A particle in a wavy disc with the harmonics 1, 3 and 6

A hard wall follows (ρ cos t, ρ sin t), with ρ = 1 + 0.15 cos t − 0.1 cos 3t + 0.05 cos 6t. Bound the lowest eigenvalue λ of the continuum −∇² inside.

Bounds, including those on the sums u and v, are rounded outwards (lower ones down, upper ones up). Percentages come from the printed bounds.

The area is 1.0175π, so Faber–Krahn gives λ ≥ 5.683. In polar coordinates, these two sums solve −∇²ψ = k²ψ exactly, for k = 2.4 and 2.47:

u = J₀(2.4r) + 0.33 J₁(2.4r) cos θ + 0.09 J₂(2.4r) cos 2θ − 0.63 J₃(2.4r) cos 3θ + 0.62 J₄(2.4r) cos 4θ − 2.8 J₅(2.4r) cos 5θ + 24 J₆(2.4r) cos 6θ − 75 J₇(2.4r) cos 7θ + 250 J₈(2.4r) cos 8θ
v = J₀(2.47r) + 0.42 J₁(2.47r) cos θ + 0.02 J₂(2.47r) cos 2θ − 0.46 J₃(2.47r) cos 3θ + 0.07 J₄(2.47r) cos 4θ − 0.72 J₅(2.47r) cos 5θ + 16 J₆(2.47r) cos 6θ − 50 J₇(2.47r) cos 7θ + 180 J₈(2.47r) cos 8θ

Along the part of the wall that symmetry doesn't repeat, with each term rounded to three decimals and left out if that gives zero:

t | r | u on the wall | v on the wall
0° | 1.100 | −0.115 + 0.152 + 0.042 − 0.153 + 0.055 − 0.069 + 0.137 − 0.083 + 0.047 = 0.013 | −0.150 + 0.183 + 0.009 − 0.118 + 0.007 − 0.020 + 0.107 − 0.067 + 0.042 = −0.007
15° | 1.074 | −0.086 + 0.152 + 0.036 − 0.103 + 0.025 − 0.016 + 0.018 − 0.020 = 0.006 | −0.121 + 0.185 + 0.008 − 0.080 + 0.003 − 0.005 + 0.015 − 0.018 = −0.013
30° | 1.080 | −0.093 + 0.135 + 0.021 − 0.026 + 0.055 − 0.124 + 0.064 − 0.020 = 0.012 | −0.128 + 0.164 + 0.005 − 0.003 + 0.016 − 0.097 + 0.051 − 0.018 = −0.010
45° | 1.177 | −0.195 + 0.094 + 0.123 − 0.068 + 0.066 − 0.092 + 0.078 = 0.006 | −0.227 + 0.111 + 0.095 − 0.008 + 0.019 − 0.073 + 0.070 = −0.013
60° | 1.225 | −0.239 + 0.060 − 0.022 + 0.188 − 0.038 − 0.055 + 0.245 − 0.084 − 0.053 = 0.002 | −0.269 + 0.069 − 0.005 + 0.144 − 0.005 − 0.016 + 0.191 − 0.067 − 0.047 = −0.005
75° | 1.110 | −0.126 + 0.039 − 0.036 + 0.110 + 0.028 − 0.070 + 0.085 − 0.025 = 0.005 | −0.160 + 0.047 − 0.008 + 0.085 + 0.003 − 0.020 + 0.069 − 0.022 = −0.006
90° | 0.950 | 0.066 − 0.037 + 0.033 − 0.061 + 0.015 = 0.016 | 0.031 − 0.008 + 0.004 − 0.047 + 0.014 = −0.006
105° | 0.890 | 0.146 − 0.048 − 0.030 − 0.068 + 0.013 + 0.026 − 0.020 − 0.005 = 0.014 | 0.111 − 0.060 − 0.007 − 0.053 + 0.002 + 0.008 − 0.016 − 0.004 = −0.019
120° | 0.875 | 0.167 − 0.094 − 0.017 − 0.092 − 0.013 + 0.012 + 0.038 + 0.009 − 0.004 = 0.006 | 0.132 − 0.118 − 0.004 − 0.072 − 0.002 + 0.004 + 0.030 + 0.007 − 0.004 = −0.027
135° | 0.823 | 0.238 − 0.135 − 0.056 − 0.020 − 0.013 + 0.009 + 0.005 = 0.028 | 0.205 − 0.171 − 0.044 − 0.003 − 0.004 + 0.007 + 0.005 = −0.005
150° | 0.820 | 0.242 − 0.165 + 0.016 − 0.010 − 0.016 − 0.026 − 0.010 − 0.002 = 0.029 | 0.209 − 0.209 + 0.004 − 0.001 − 0.005 − 0.021 − 0.008 − 0.002 = −0.033
165° | 0.926 | 0.098 − 0.176 + 0.031 + 0.074 + 0.015 + 0.008 − 0.007 − 0.006 = 0.037 | 0.063 − 0.220 + 0.007 + 0.058 + 0.002 + 0.002 − 0.006 − 0.006 = −0.100
180° | 1.000 | 0.003 − 0.172 + 0.039 + 0.125 + 0.040 + 0.045 + 0.081 + 0.044 + 0.023 = 0.228 | −0.033 − 0.212 + 0.009 + 0.097 + 0.005 + 0.013 + 0.063 + 0.036 + 0.020 = −0.002

A fine grid with a bound on the second derivative proves u ≥ 0.0012 and v ≤ −0.0014 on the whole wall. As v(0) = 1, a nodal domain of v lies inside, so λ ≤ 2.47² = 6.1009. If u were negative somewhere inside, that nodal domain would have the level 2.4², and so by Faber–Krahn an area of at least 1.004π. For r ≤ 0.15, |Jₘ(x)| ≤ (x/2)ᵐ/m! gives u ≥ J₀(0.36) − 0.062 > 0. The remaining area 0.995π is too small. So u is positive, and by Barta λ ≥ 2.4² = 5.76. Linear programs for the coefficients, which must leave a margin for the gaps in the grid, give:

highest order | lower | upper | gap/upper | time
0 | 3.83 | 8.88 | 57% | 0.2 s
1 | 4.34 | 6.72 | 35% | 0.3 s
2 | 4.36 | 6.67 | 35% | 0.3 s
4 | 5.45 | 6.33 | 14% | 0.4 s
7 | 5.70 | 6.16 | 7.5% | 0.6 s
11 | 5.882 | 5.978 | 1.6% | 0.9 s
17 | 5.907 | 5.953 | 0.77% | 1.4 s

The best lower bound, 5.907, beats Faber–Krahn by 3.9%.